Local energies of the spin-½ Ising–Heisenberg comb with a field along z

Each cell n ∈ ℤ has spins aₙ and bₙ of length ½ (ħ = 1), and

H = Σₙ [−aᶻₙaᶻₙ₊₁ + aₙ·bₙ − 0.5 (aᶻₙ + bᶻₙ)].

Bound the ground-state energy per cell, e, by Barta's inequality with Jastrow functions.

Bounds are rounded outwards (lower ones down, upper ones and ⟨H⟩ up). Gaps come from the printed bounds.

Turning every aₙ by π about z leaves no positive off-diagonal element. The ground state is then nonnegative, so for any ψ > 0, e is an average of the local energy Hψ/ψ per cell over configurations, and at least its minimum. A pattern lists the sites in the order a₁, b₁, a₂, … and repeats.

For ψ = 1 the local energy is −0.5 on ↑↑, −1 on ↑↓, 0.5 on ↓↓, −0.75 on ↑↑↑↓ and −5/6 on ↑↑↑↓↑↓, and a search of all patterns finds nothing lower than −1.

For ψ = Πₙ u^(2 bᶻₙaᶻₙ₊₁), lowering aᶻₙ and raising bᶻₙ multiplies ψ by u^(−2bᶻₙ₋₁ + 2aᶻₙ₊₁) (with the values before the move).

pattern | local energy | at u = 4/5
↑↑ | −0.5 | −0.5000
↑↓ | −0.5 − 0.5u² | −0.8200
↓↓ | 0.5 | 0.5000
↑↑↑↓ | −0.75 | −0.7500
↑↓↓↑ | −0.5u⁻² | −0.7813
↑↑↑↓↑↓ | −2/3 − (1/6)u² | −0.7733

Each piece of the local energy depends on at most four consecutive spins, so a configuration is a path through overlapping words, and the lowest is a cycle. The table shows a few, including the lowest from a search of them all, the pattern ↑↓, so e ≥ −0.82.

For ψ = Πₙ u^(2 (aᶻₙaᶻₙ₊₁ + bᶻₙbᶻₙ₊₁)) v^(2 bᶻₙaᶻₙ₊₁), lowering aᶻₙ and raising bᶻₙ multiplies ψ by u^(−2aᶻₙ₋₁ + 2bᶻₙ₋₁ − 2aᶻₙ₊₁ + 2bᶻₙ₊₁) v^(−2bᶻₙ₋₁ + 2aᶻₙ₊₁).

pattern | local energy | at u = 13/12, v = 12/13
↑↑ | −0.5 | −0.5000
↑↓ | −0.5 − 0.5u⁻⁴v² | −0.80931
↓↓ | 0.5 | 0.5000
↑↑↑↓ | −0.75 | −0.7500
↑↓↓↑ | −0.5u⁴v⁻² | −0.8082
↑↓↑↓↓↑ | −0.5 − (1/6)u⁴v⁻² | −0.7694

With words of six spins, the search finds no cycle below the pattern ↑↓, so e ≥ −0.8094.

A matrix-product state of bond dimension 16 gives e ≤ −0.7817. Each row below optimizes one factor for every product of z components of its type, but for the conserved total, whose factor affects only ⟨H⟩ and is tuned for that. Distances count places in the order above. The factors printed above were simplified, so a row of the same type can do better. A gap is the distance to −0.7817 as a fraction of |e| ≈ 0.7817.

products | factors | e ≥ | gap | some lowest patterns | ⟨H⟩ in ψ | time without ⟨H⟩
one site | 1 | −1 | 28% | ↑↓, ↓↑ | −0.499 | 0.01 s
pairs, distance ≤ 1 | 3 | −0.8091 | 3.5% | ↑↓, ↓↑, ↑↓↓↑ | −0.499 | 0.01 s
pairs, distance ≤ 2 | 5 | −0.8091 | 3.5% | ↑↓, ↓↑, ↑↓↓↑ | −0.499 | 0.01 s
pairs, distance ≤ 3 | 7 | −0.7887 | 0.90% | ↑↓, ↓↑, ↑↓↑↓↓↑ | −0.499 | 0.02 s
pairs, distance ≤ 4 | 9 | −0.7887 | 0.90% | ↑↓, ↓↑, ↑↓↑↓↓↑ | −0.499 | 0.03 s
pairs, distance ≤ 5 | 11 | −0.78471 | 0.39% | ↑↓, ↓↑, ↑↓↑↓↑↓↓↑ | −0.499 | 0.1 s
pairs, distance ≤ 6 | 13 | −0.78471 | 0.39% | ↑↓, ↓↑, ↑↓↑↓↑↓↓↑ | not computed | 0.5 s
degree ≤ 4, distance ≤ 2 | 7 | −0.8091 | 3.5% | ↑↓, ↓↑, ↑↓↓↑ | −0.499 | 0.01 s
degree ≤ 4, distance ≤ 3 | 15 | −0.7887 | 0.90% | ↑↓, ↓↑, ↑↓↑↓↓↑ | −0.499 | 0.02 s

So local energies and that state give −0.78471 ≤ e ≤ −0.7817. The lower bound comes from the optimized factors of the row “pairs, distance ≤ 5”, by a separate certificate that is not printed. For comparison, locally translation-invariant density matrices on eight spins give e ≥ −0.7840 (0.2 s), a gap of 0.0023, which is 1.3 times narrower than the 0.00301 of local energies. Altogether, with those density matrices, −0.7840 ≤ e ≤ −0.7817.